Sturmian bounds for HeH₇⁸⁺ as a piece of the diamond lattice

Nuclei 1–8, of charges 1, 1, 1, 1, 1, 1, 2, 1, are fixed at (0,2,1), (1,1,2), (2,0,1), (2,2,3), (3,1,0), (3,3,2), (4,2,1) and (5,3,0), in units of 0.6/√3. An electron in ℝ³, at distances r₁, …, r₈ from them, has H = −½Δ − 1/r₁ − … − 1/r₆ − 2/r₇ − 1/r₈ in atomic units. We enclose its ground energy E.

Bounds are rounded outwards (lower ones down, upper ones up), and the ratios Mv/v up for E's lower bound and down for its upper one. Gaps and percentages of −E come from the printed bounds.

The point group Cs makes the sites within {3,4} and {5,6} equivalent. The table gives the distances Rᵢⱼ, the potential of the other charges Zⱼ, and ⟨H⟩ (rounded up) in each nucleus's own 1s orbital. Distances, overlaps and matrices are shown rounded, but used unrounded.
site | to 1 | to 2 | to 3 | to 4 | to 5 | to 6 | to 7 | to 8 | Σ Zⱼ/Rᵢⱼ | 1s energy
1 | 0 | 0.6 | 0.980 | 0.980 | 1.15 | 1.15 | 1.39 | 1.8 | 7.45 | −5.94
2 | 0.6 | 0 | 0.6 | 0.6 | 0.980 | 0.980 | 1.15 | 1.70 | 9.37 | −6.46
3 | 0.980 | 0.6 | 0 | 0.980 | 0.6 | 1.15 | 0.980 | 1.51 | 8.95 | −6.43
5 | 1.15 | 0.980 | 0.6 | 1.15 | 0 | 0.980 | 0.6 | 0.980 | 9.80 | −6.66
7 | 1.39 | 1.15 | 0.980 | 0.980 | 0.6 | 0.6 | 0 | 0.6 | 8.63 | −9.47
8 | 1.8 | 1.70 | 1.51 | 1.51 | 0.980 | 0.980 | 0.6 | 0 | 7.84 | −5.90
Site 7 gives E ≤ −9.47, and merging all 9 units of charge gives E ≥ −40.5.

In the inner product of −½Δ + k²/2, k/rᵢ = Σₙ Pᵢₙ/n, where Pᵢₙ projects on the n² Sturmians of shell n about site i (hydrogen orbitals, all with exponent k). So H ≥ −k²/2 exactly when K = Σ ZᵢPᵢₙ/n is at most k (Birman–Schwinger). Past shell N, replacing 1/n by 1/(N+1) raises K and gives a lower bound on E, while replacing it by 0 gives an upper bound. As Σₙ Pᵢₙ = 1, either leaves a finite matrix.

For N = 1, K ≤ 4.5 + ½Σ ZᵢPᵢ₁, and that sum's nonzero eigenvalues are those of Mᵢⱼ = S(Rᵢⱼ)Zⱼ, with the overlap S(R) = (1+kR)e^(−kR). For a positive v, the top one lies between the least and greatest (Mv)ᵢ/vᵢ (Collatz–Wielandt). At k = 5.6, S(0.6) = 0.151, S(0.980) = 0.027, S(1.15) = 0.012, S(1.39) = 0.0037, S(1.51) = 0.0020, S(1.70) = 0.00078 and the rest are under 0.0005. Here are M, with its columns summed over equivalent sites, and a v:
M | 1 | 2 | 3,4 | 5,6 | 7 | 8 | v | Mv/v
1 | 1 | 0.151 | 0.054 | 0.024 | 0.007 | <0.001 | 1 | 1.252
2 | 0.151 | 1 | 0.303 | 0.054 | 0.024 | 0.001 | 1 | 1.581
3 | 0.027 | 0.151 | 1.027 | 0.163 | 0.054 | 0.002 | 1 | 1.532
5 | 0.012 | 0.027 | 0.163 | 1.027 | 0.303 | 0.027 | 1 | 2.165
7 | 0.004 | 0.012 | 0.054 | 0.303 | 2 | 0.151 | 3 | 2.175
8 | <0.001 | 0.001 | 0.004 | 0.054 | 0.303 | 1 | 1 | 1.968
So K ≤ 4.5 + 2.175/2 ≤ 5.6, and E ≥ −15.68.
For the upper bound, K ≥ Σ ZᵢPᵢ₁. At k = 3.1, S(0.6) = 0.445, S(0.980) = 0.194, S(1.15) = 0.130, S(1.39) = 0.072, S(1.51) = 0.053, S(1.70) = 0.032 and S(1.8) = 0.025. Here are M, with its columns summed over equivalent sites, and a v:
M | 1 | 2 | 3,4 | 5,6 | 7 | 8 | v | Mv/v
1 | 1 | 0.445 | 0.387 | 0.259 | 0.144 | 0.025 | 3 | 3.231
2 | 0.445 | 1 | 0.890 | 0.387 | 0.259 | 0.032 | 4 | 3.651
3 | 0.194 | 0.445 | 1.194 | 0.575 | 0.387 | 0.053 | 5 | 3.105
5 | 0.130 | 0.194 | 0.575 | 1.194 | 0.890 | 0.194 | 6 | 3.363
7 | 0.072 | 0.130 | 0.387 | 0.890 | 2 | 0.445 | 9 | 3.137
8 | 0.025 | 0.032 | 0.105 | 0.387 | 0.890 | 1 | 5 | 3.213
So K reaches 3.105 ≥ 3.1, and E ≤ −4.805.

More shells, with k tuned, give these bounds in interval arithmetic. Only functions invariant under Cs are needed, as the ground state is positive.
N | functions | tail 9/(N+1) | lower | upper | gap/(−E) | time
1 | 6 | 9/2 | −15.6 | −5.0 | 101% | 40 ms
2 | 26 | 3 | −11.5 | −7.9 | 34% | 40 ms
3 | 68 | 9/4 | −10.8 | −9.6 | 11% | 60 ms
4 | 140 | 9/5 | −10.61 | −10.29 | 3.0% | 90 ms
6 | 406 | 9/7 | −10.551 | −10.482 | 0.66% | 0.2 s
8 | 888 | 1 | −10.539 | −10.510 | 0.28% | 0.8 s
10 | 1650 | 9/11 | −10.534 | −10.518 | 0.15% | 2.8 s
From N = 6 to 10 the gap falls like N^−2.9. The upper bound passes site 7's −9.47 by N = 3. An uncertified Ritz calculation in 389 Gaussians gives −10.528.

A cut only misprices the weight beyond it. Here, uncertified, are the N = 10 trial state's weights ⟨Pᵢₙ⟩ in percent, the Gaussians' ⟨1/rᵢ⟩ = −∂E/∂Zᵢ, and the same derivative of the N = 2 lower bound.
site | n=1 | 2 | 3 | 4 | 5 | n>5 | ⟨1/rᵢ⟩ | at N=2
1 | 2.9 | 14.4 | 31.5 | 30.0 | 12.2 | 9.0 | 0.940 | 1.27
2 | 10.2 | 27.1 | 32.8 | 19.2 | 5.6 | 5.1 | 1.22 | 1.41
3 | 11.4 | 32.1 | 35.3 | 14.5 | 3.2 | 3.5 | 1.30 | 1.46
5 | 23.7 | 45.1 | 25.3 | 3.6 | 1.1 | 1.2 | 1.66 | 1.86
7 | 51.2 | 34.2 | 11.6 | 2.2 | 0.4 | 0.4 | 2.17 | 3.10
8 | 7.5 | 28.2 | 38.1 | 19.0 | 4.7 | 2.5 | 1.20 | 1.62
So ⟨−½Δ⟩ ≈ −10.53 + 0.940 + 1.22 + 2×1.30 + 2×1.66 + 2×2.17 + 1.20 ≈ 3.1. Cutting only some sites from 8 shells to 2 drops the lower bound from −10.54 to −10.74 for {1} (1.9% of −E), −10.71 for {3,4} (1.6%), −10.66 for {2} (1.1%), −10.63 for {8} (0.86%), −10.59 for {5,6} (0.48%) and −10.57 for {7} (0.29%).